The scattering parameter of the soft-core van der Waals potential in two dimensions, |m| = 1, bounded by its Born series

In the continuum in two dimensions, H = −∇² + g v(r) (ħ = 1, mass ½), with v(r) = 1/(1 + r⁶). At zero energy and |m| = 1 the radial function R approaches r − a/r. How tightly do N Born terms confine a at g = −4.2 and g = 15, and what changes with v divided by 1 + r²?

Bounds are rounded outwards (lower ones down, upper ones up), as is the limit on the eigenvalues x, but coefficients in formulas go to the nearest. Percentages, except shares of μ, come from the printed numbers.

In the Born series a = m₀g − m₁g² + m₂g³ − …, each order inserts v and the zero-energy Green function min(r, s)/(2 max(r, s)) once more. Piecewise Taylor polynomials enclose these nested integrals in 3.3 s:

m₀ = ∫ r³ v dr/2 ≈ 0.3022999
m₁ ≈ 0.04255383, m₂ ≈ 0.007673116, m₃ ≈ 0.001423487, m₄ ≈ 0.0002654701, m₅ ≈ 0.00004956298, m₆ ≈ 9.255612×10⁻⁶

These are moments of a positive measure μ on the eigenvalues x of the Birman–Schwinger kernel K = √v (−∇²)⁻¹ √v, and a = ∫ g dμ/(1 + gx). Here Tr K ≈ 0.30230 and Tr K² ≈ 0.037335, which exceeds each x², so 0 < x < 1/5.1. For g > −5.1, Jensen's inequality for dμ shows that 0.302300g/(1 + 0.140767g) is below a for repulsion and above it for attraction. For x dμ it gives a ≤ 0.302300g − 0.0425538g²/(1 + 0.180316g). For (1 − 5.1x)dμ, whose mean is (m₁ − 5.1m₂)/(m₀ − 5.1m₁) ≈ 0.0401163, it gives a ≥ 0.107210g/(1 + 0.0401163g) + 0.195090g/(1 + 10g/51). With m₀m₂ − m₁² ≈ 0.00050875, m₀m₃ − m₁m₂ ≈ 0.00010380 and m₁m₃ − m₂² ≈ 1.6981×10⁻⁶, the two-point Gauss rule sharpens the first formula to (0.302300g + 0.0191235g²)/(1 + 0.204027g + 0.00333777g²). Decimals are shown rounded, while these formulas, the Born sums and the bounds use unrounded ones. The tables use such rules for N moments, fixing nodes at the ends of the range as needed (Radau, Lobatto), and gaps are relative to a as found by direct integration.

At g = −4.2 the sector has no bound state, since 4.2 < 5.1:
N | Born sum | lower | upper | gap
1 | −1.270 | −7.20 | −1.26 | 128%
2 | −2.020 | −5.53 | −3.10 | 52%
3 | −2.589 | −5.19 | −4.36 | 18%
4 | −3.032 | −4.96 | −4.616 | 7.4%
5 | −3.379 | −4.715 | −4.6389 | 1.6%
6 | −3.651 | −4.6458 | −4.640285 | 0.12%
7 | −3.864 | −4.64057 | −4.6403373 | 0.0050%
Direct integration (uncertified) gives −4.6403390, so the four-term sum misses by 35% and the Gauss rule by 0.52%.

At g = 15 the series diverges, its radius being below m₀/m₁ ≈ 7.104:
N | Born sum | lower | upper | gap
1 | 4.534 | 1.15 | 4.54 | 183%
2 | −5.040 | 1.45 | 2.11 | 36%
3 | 20.86 | 1.74 | 1.951 | 11%
4 | −51.21 | 1.836 | 1.901 | 3.5%
5 | 150.4 | 1.842 | 1.8548 | 0.69%
6 | −414.2 | 1.85240 | 1.8541 | 0.092%
7 | 1167 | 1.85247 | 1.852642 | 0.0093%
Direct integration (uncertified) gives 1.852623, so the upper bound has 74% of the slack at N = 4.

With v divided by 1 + r²:
m₀ = ∫ r³ v dr/2 ≈ 0.1181999
m₁ ≈ 0.01097514, m₂ ≈ 0.001201887, m₃ ≈ 0.0001347446
Now Tr K ≈ 0.18410 and Tr K² ≈ 0.013693, so 0 < x < 1/8.5. For g > −8.5, 0.0336190g/(1 + 0.0304721g) + 0.0845809g/(1 + 2g/17) ≤ a ≤ 0.118200g − 0.0109751g²/(1 + 0.109510g). At g = −4.2 that is −0.8642 ≤ a ≤ −0.8549, around the integrated −0.85870, a gap of 1.1% instead of 18%. The Gauss rule (0.118200g + 0.00399004g²)/(1 + 0.126609g + 0.00158769g²) gives a ≤ −0.85855. Numerically, the largest x is 1/8.865 instead of 1/5.355, and its share of μ 79% instead of 72%.